Three-photon Rabi model with a Kerr term: can a converged truncation be trusted?

A doublet (σz = ±1, σ₊ = σ₋† = |↑⟩⟨↓|) couples to an untruncated oscillator a. In units of a's quantum,
H = a†a + 0.5σz + 0.0075a†²a² + 0.1(a³ + a†³)(σ₊ + σ₋).
Among the states that H connects to |1,↓⟩ (one quantum), the lowest level seems to settle when a few are kept. Is that plateau the sector's ground energy?

Bounds are rounded outwards (lower ones down, upper ones up). Gaps and percentages come from the printed numbers.

a³σ₊ annihilates |1,↓⟩, and a†³σ₊ and a†³σ₋ alternately generate |1,↓⟩, |4,↑⟩, |7,↓⟩, |10,↑⟩, |13,↓⟩, …. In this chain d(n) = ⟨n|H|n⟩ and β(n) = ⟨n−1|H|n⟩², counting sites from 0.
|6j+1,↓⟩: d(2j) = (6j+1) − 0.5 + 0.0075(6j+1)(6j) = 0.27j² + 6.045j + 0.5, β(2j) = 0.01(6j+1)(6j)(6j−1).
|6j+4,↑⟩: d(2j+1) = (6j+4) + 0.5 + 0.0075(6j+4)(6j+3) = 0.27j² + 6.315j + 4.59, β(2j+1) = 0.01(6j+4)(6j+3)(6j+2).
Thus d = 0.5, 4.59, 6.815, 11.175, 13.67, 18.3, 21.065, 25.965, … and β = 0, 0.24, 2.1, 7.2, 17.16, 33.6, 58.14, 92.4, ….

Cut after sites 1, 2, 3, 4, 6 and 8, the chain gives the upper bounds 0.4421389, 0.4372304, 0.4366001, 0.4365006, 0.4364765 and 0.4364749.

Further along, a flat wave of alternating sign has about this energy:
n | (d(n) + d(n+1))/2 | β(n+1) | β(n+2) | mean d minus both √β
2 | 8.995 | 7.2 | 17.16 | 2.17
4 | 15.985 | 33.6 | 58.14 | 2.56
10 | 40.195 | 359.04 | 466.2 | −0.345
20 | 91.345 | 2499.84 | 2874.3 | −12.3
40 | 234.145 | 18607.44 | 20002.5 | −43.7
100 | 986.545 | 278178.24 | 286523.1 | −76.2
200 | 3320.545 | 2192556.24 | 2225444.1 | 348
400 | 12038.545 | 17409912.24 | 17540486.1 | 3678

For any weight q > 0, a link can lower the energy by at most qψ(n)² + (β/q)ψ(n−1)², by a completed square. So H ≥ diag R, with R(n) = d(n) − q(n) − β(n+1)/q(n+1) and q(0) = 0. The weights q(2j) = 0.00625(6j+1)(6j) and q(2j+1) = 0.00625(6j+4)(6j+3) give
R(2j) = 0.27j² + 6.045j + 0.5 − 0.00625(6j+1)(6j) − 1.6(6j+2) = 0.045j² − 3.5925j − 2.7,
R(2j+1) = 0.27j² + 6.315j + 4.59 − 0.00625(6j+4)(6j+3) − 1.6(6j+5) = 0.045j² − 3.5475j − 3.485.
So the lowest energy is E ≥ R(80) = −74.4.

Now keep up to 121 sites exact. Positive Schur pivots on those sites prove each lower bound. With S = d(0) − E ≈ 73.4:
last site kept | lower (pivots) | upper (chain cut there) | gap/S | time
15 | −74.4 (tail) | 0.5 | 1.0 | 7 ms
29 | −74.4 (tail) | −9.9 | 0.88 | 8 ms
48 | −74.4 (tail) | −34.8 | 0.54 | 10 ms
70 | −74.4 (tail) | −59.1 | 0.21 | 10 ms
94 | −73.28 | −71.67 | 0.022 | 20 ms
120 | −72.94115 | −72.94047 | 9.3e-6 | 20 ms
(tail): set by the least R further out.

So the plateau is misleading: E lies at least 73.37 below 0.4364749. The last trial state peaks on site 82, |247,↓⟩, with ⟨a†a⟩ ≈ 248 and ⟨σz⟩ ≈ −0.001, where the chain cut after site 8 has ⟨a†a⟩ ≈ 1.06 and ⟨σz⟩ ≈ −0.967 (uncertified). The first bound is short by 2.0% of S.